Boundary terms in a cluster bound for the Hubbard model on a chain with triangles and five sites per cell at n = 1

Spin-½ electrons move on an infinite one-dimensional lattice with sites A, B, C, D and E in each cell. Each cell's bonds, with the far end's cell offset in brackets, are of four types:
  α: A–C, A–D
  β: A–E
  γ: B–E, E–B(1)
  δ: C–D
Coordination numbers are 3 for A and E, and 2 for B, C and D.

  H = −Σ_bonds t T_ij + Σ_sites U d_i,

with T_ij = Σ_σ (c†_iσ c_jσ + h.c.), n_i = n_i↑ + n_i↓ and d_i = n_i↑ n_i↓. Here t = 1 and U = 3. There is n = 1 electron per site, and e is the ground-state energy per site.

Take the clusters I = A0 C0 D0 E0 and II = A0 B0 E0 B1, with sites numbered 1 to 4 in that order. Sites are named by position, so B1 is site B of cell 1. Which equalities between the means of equivalent operators raise their lower bound on e most, once the weights of H's own terms are optimized?

Bounds are rounded outwards (lower ones down, upper ones up). Gaps and percentages come from the printed numbers.

Averaging a ground state over the lattice's symmetries keeps its energy and gives equivalent terms equal means. The equivalent sites are C ~ D. So if a cluster operator h has the same total coefficient, for each type of term, as one cell of H − μ Σ n_i, then 5e − 5μ = ⟨h⟩, which is at least the lowest level λ of h over all sectors of particle number and Sᶻ. Each bound has its own best μ, and a cluster's means refer to a mixture of the lowest states of h with the right density. Cluster I has the bonds α 12 13, β 14, δ 23. Cluster II has the bonds β 13, γ 23 34. Equal weights on all their symmetric copies give
  h on I = −(T_12 + T_13 + T_23) − 0.5 T_14 + 1.5(d_1 + d_4) + 3(d_2 + d_3) − μ[0.5(n_1 + n_4) + (n_2 + n_3)],
  h on II = −0.5 T_13 − (T_23 + T_34) + 1.5(d_1 + d_2 + d_3 + d_4) − μ[0.5(n_1 + n_2 + n_3 + n_4)],
and, adding the two λ, e ≥ −0.8639 at μ ≈ 2.31. The largest sector has 36 states. Some of the means that should agree are (uncertified)
  d_1 in I 0.148, d_1 in II 0.032;
  d_4 in I 0.260, d_3 in II 0.210;
  T_14 in I 1.548, T_13 in II 0.537;
  n_1 in I 0.973, n_1 in II 1.004;
  n_4 in I 1.212, n_3 in II 1.022.
The optimized weights, at μ = 2.19, round to
  h on I = −2(T_12 + T_13)/2 − 0.17 T_14 − T_23 + 2.53 d_1 + 6(d_2 + d_3)/2 − 0.03 d_4 − 1.78 n_1 − 4.38(n_2 + n_3)/2 + 0.04 n_4.
  h on II = −0.83 T_13 − 2(T_23 + T_34)/2 + 0.47 d_1 + 3(d_2 + d_4)/2 + 3.03 d_3 − 0.41 n_1 − 2.19(n_2 + n_4)/2 − 2.23 n_3.
With 0, 1, 2, … electrons the lowest levels are about 0.00, −4.07, −7.42, −7.808, −7.807, −7.811, −7.33, −5.55, −3.74 on I; 0.00, −3.35, −5.72, −6.59, −7.052, −7.052, −6.89, −5.38, −3.16 on II. The proved minima give e ≥ [−7.8115 − 7.0523 + 2.19 × 5]/5 ≥ −0.7828. A separate certificate, not shown, has less rounded coefficients, and its own minima over all particle numbers give −0.7819.

Upper bounds come from trial states. Uncorrelated sites, filled at random so as to minimize just the on-site terms, have energy 0. A Hartree–Fock state (local spins up to 0.34, a net spin of 0.04 per site) gives e ≤ −0.6129. Matrix-product states of bond dimension 16, 40 and 100 give e ≤ −0.6963, −0.7005 and −0.7011, the last with Sᶻ = 1/2 per cell. A gap is the distance from a lower bound to −0.7011, relative to the energy 0.7011 gained over the uncorrelated sites.

If operators F and G are equivalent in the lattice, a multiple of F − G may be added to h, and the best one forces ⟨F⟩ = ⟨G⟩. Below, operators are averaged over the permutations generated by (2 3) in I, and by (2 4) in II. We write S_i for the spin at i, P_ij = c†_i↑ c†_i↓ c_j↓ c_j↑ + h.c., X_ij = Σ_σ (c†_iσ c_jσ + h.c.) n_i,−σ and Y_ij = Σ_σ (c†_iσ c_jσ + h.c.)(n_i,−σ − n_j,−σ)². For the five types of operator whose means disagree most, among simple ones on up to three orbitals, imposing just the most violated relation gives
  S_1·S_3 in II − S_1·S_4 in I, with mean 0.228: e ≥ −0.7722;
  X_41 in I − X_31 in II, with mean 0.129: e ≥ −0.7802;
  Y_14 in I − Y_13 in II, with mean 0.109: e ≥ −0.7800;
  n_1 n_4 in I − n_1 n_3 in II, with mean 0.036: e ≥ −0.7809;
  P_13 in II − P_14 in I, with mean 0.035: e ≥ −0.7796.
Each step below makes such trials and keeps the best, reoptimizing all coefficients. An arrow is a translation, and ~ another symmetry.
step | F | G | their sites | ⟨F⟩, ⟨G⟩ before | both after | lower bound | its rise as a share of the starting gap
1 | S_1·S_3 in II | S_1·S_4 in I | A0 E0 → A0 E0 | −0.180, −0.408 | −0.208 | −0.7722 | 12%
2 | X_14 in I | X_13 in II | A0 E0 → A0 E0 | 0.512, 0.476 | 0.495 | −0.7717 | 0.6%
3 | n_1 d_3 in II | n_1 d_4 in I | A0 E0 → A0 E0 | 0.157, 0.136 | 0.141 | −0.7709 | 1.0%
4 | P_13 in II | P_14 in I | A0 E0 → A0 E0 | 0.111, 0.102 | 0.107 | −0.7707 | 0.2%
5 | n_1 n_3 in II | n_1 n_4 in I | A0 E0 → A0 E0 | 0.945, 0.942 | 0.949 | −0.7706 | 0.1%
6 | n_4 d_1 in I | n_3 d_1 in II | E0 A0 → E0 A0 | 0.104, 0.099 | 0.103 | −0.7702 | 0.5%
7 | X_41 in I | X_31 in II | E0 A0 → E0 A0 | 0.620, 0.613 | 0.614 | −0.7702 | 0%

Optimizing the weights of H's terms imposes 5 relations and gives −0.7819. Whole families add to that:
family | more relations | lower bound | share of that gap closed
+ S_i·S_j | 1 | −0.7722 | 12%
+ P_ij | 1 | −0.7796 | 2.8%
+ Y_ij | 1 | −0.7800 | 2.4%
+ X_ij | 2 | −0.7802 | 2.1%
+ n_i d_j | 2 | −0.7803 | 2.0%
+ n_i n_j | 1 | −0.7809 | 1.2%
+ d_i d_j | 1 | −0.7817 | 0.2%
+ the families on up to two orbitals together | 9 | −0.7702 | 14%
The single families' largest mismatches at the optimized weights are S_1·S_3 in II −0.180 against S_1·S_4 in I −0.408; P_13 in II 0.113 against P_14 in I 0.078; Y_14 in I 0.875 against Y_13 in II 0.766; X_41 in I 0.724 against X_31 in II 0.595; n_4 d_1 in I 0.110 against n_3 d_1 in II 0.090; n_1 n_4 in I 1.009 against n_1 n_3 in II 0.973; d_1 d_4 in I 0.012 against d_1 d_3 in II 0.009.
The last row took 0.2 s from a warm start, and the seven chosen relations reach 100% of its gain over their starting point.

The gap 0.0691 of the best bound splits among the terms of H by the difference of their uncertified means:
term | coefficient per site | mean in the bound | in the best trial state | part of the gap
d_i on A | 0.6 | 0.140 | 0.151 | 0.007
d_i on B | 0.6 | 0.111 | 0.145 | 0.020
d_i on C and D | 1.2 | 0.108 | 0.091 | −0.020
d_i on E | 0.6 | 0.218 | 0.206 | −0.007
T_ij on α bonds | −0.4 | 0.799 | 0.559 | 0.096
T_ij on β bonds | −0.2 | 1.0833 | 1.0826 | 0.0001
T_ij on γ bonds | −0.4 | 1.070 | 0.923 | 0.059
T_ij on δ bonds | −0.2 | 1.084 | 1.512 | −0.086

Result: −0.7702 ≤ e ≤ −0.7011, a gap of 9.9%. The lower bound comes from step 7, by a separate certificate that is not shown. The best mean-field energy found, −0.6129, is too high by 0.0882 to 0.1573.